Bounds without integrals for a particle on the 4-sphere

(a) A particle on the unit 4-sphere has H = −∇² + V with V = 6 cos²θ (ħ²/2m = 1), where θ is the angle from a pole. E₀ is its lowest energy. Enclose E₀ between the extremes of local energies.
(b) As in (a), with V = 10 cos²θ.
(c) As in (a), with V = 16 cos²θ.

Bounds are rounded outwards (lower ones down, upper ones up). Gaps and percentages come from the rounded numbers as printed.

(a) The ground state has no node, so work among functions of θ alone. Here ∇²ψ = ψ″ + 3ψ′ cot θ, with weight sin³θ. With c = cos θ ∈ [−1, 1], V = 6c².

The positive function φ = exp(−∫W dθ) has the local energy U = Hφ/φ = V + div W − W², where div W = W′ + 3W cot θ. Barta's inequality gives E₀ ≥ inf U. If φ has finite energy, its energy is an average of U, so E₀ ≤ sup U too.

With W = ac sin θ, U = a²c⁴ + (−a² + 5a + 6)c² − a, and inf U is largest near a = −1.05. For W = −(17c/16) sin θ,
  div W = 17/16 − 85c²/16 and W² = 289c²/256 − 289c⁴/256
  U = 289c⁴/256 − 113c²/256 + 17/16
  U − 2607/2560 = 289c⁴/256 − 113c²/256 + 113/2560 = (565/512)(c² − 1/5)² + 13c⁴/512 ≥ 0
so E₀ ≥ 2607/2560 > 1.018.

The same form can make sup U small instead. For W = −(6c/5) sin θ,
  div W = 6/5 − 6c² and W² = 36c²/25 − 36c⁴/25
  U = 36c⁴/25 − 36c²/25 + 6/5
  6/5 − U = 36c²/25 − 36c⁴/25 = (36/25)c²(1 − c²) ≥ 0
so E₀ ≤ 6/5 = 1.2. Here φ is smooth and bounded.

So 1.018 ≤ E₀ ≤ 1.200, a gap of 17% of the zero-point energy. Numerically (uncertified) E₀ ≈ 1.0590. On the same scale the lower bound misses it by 3.9%, and the upper by 13%.

(b) With c = cos θ ∈ [−1, 1], V = 10c².

With W = ac sin θ, U = a²c⁴ + (−a² + 5a + 10)c² − a, and inf U is largest near a = −1.61. For W = −(8c/5) sin θ,
  div W = 8/5 − 8c² and W² = 64c²/25 − 64c⁴/25
  U = 64c⁴/25 − 14c²/25 + 8/5
  U − 47/30 = 64c⁴/25 − 14c²/25 + 1/30 = (64/25)(c² − 7/64)² + 13/4800 ≥ 0
so E₀ ≥ 47/30 > 1.56.

The same form can make sup U small instead. For W = −2c sin θ,
  div W = 2 − 10c² and W² = 4c² − 4c⁴
  U = 4c⁴ − 4c² + 2
  2 − U = 4c² − 4c⁴ = 4c²(1 − c²) ≥ 0
so E₀ ≤ 2. Here φ is smooth and bounded.

So 1.56 ≤ E₀ ≤ 2.00, a gap of 27% of the zero-point energy. Numerically (uncertified) E₀ ≈ 1.644. On the same scale the lower bound misses it by 5.1%, and the upper by 22%.

(c) With c = cos θ ∈ [−1, 1], V = 16c².

With W = ac sin θ, U = a²c⁴ + (−a² + 5a + 16)c² − a, and inf U is largest near a = −2.34. For W = −(7c/3) sin θ,
  div W = 7/3 − 35c²/3 and W² = 49c²/9 − 49c⁴/9
  U = 49c⁴/9 − 10c²/9 + 7/3
  U − 1004/441 = 49c⁴/9 − 10c²/9 + 25/441 = (49/9)(c² − 5/49)² ≥ 0
so E₀ ≥ 1004/441 > 2.27.

The same form can make sup U small instead. For W = −(10c/3) sin θ,
  div W = 10/3 − 50c²/3 and W² = 100c²/9 − 100c⁴/9
  U = 100c⁴/9 − 106c²/9 + 10/3
  10/3 − U = 106c²/9 − 100c⁴/9 = c²(106/9 − 100c²/9) ≥ 0
so E₀ ≤ 10/3 < 3.34. Here φ is smooth and bounded.

So 2.27 ≤ E₀ ≤ 3.34, a gap of 45% of the zero-point energy. Numerically (uncertified) E₀ ≈ 2.400. On the same scale the lower bound misses it by 5.4%, and the upper by 39%.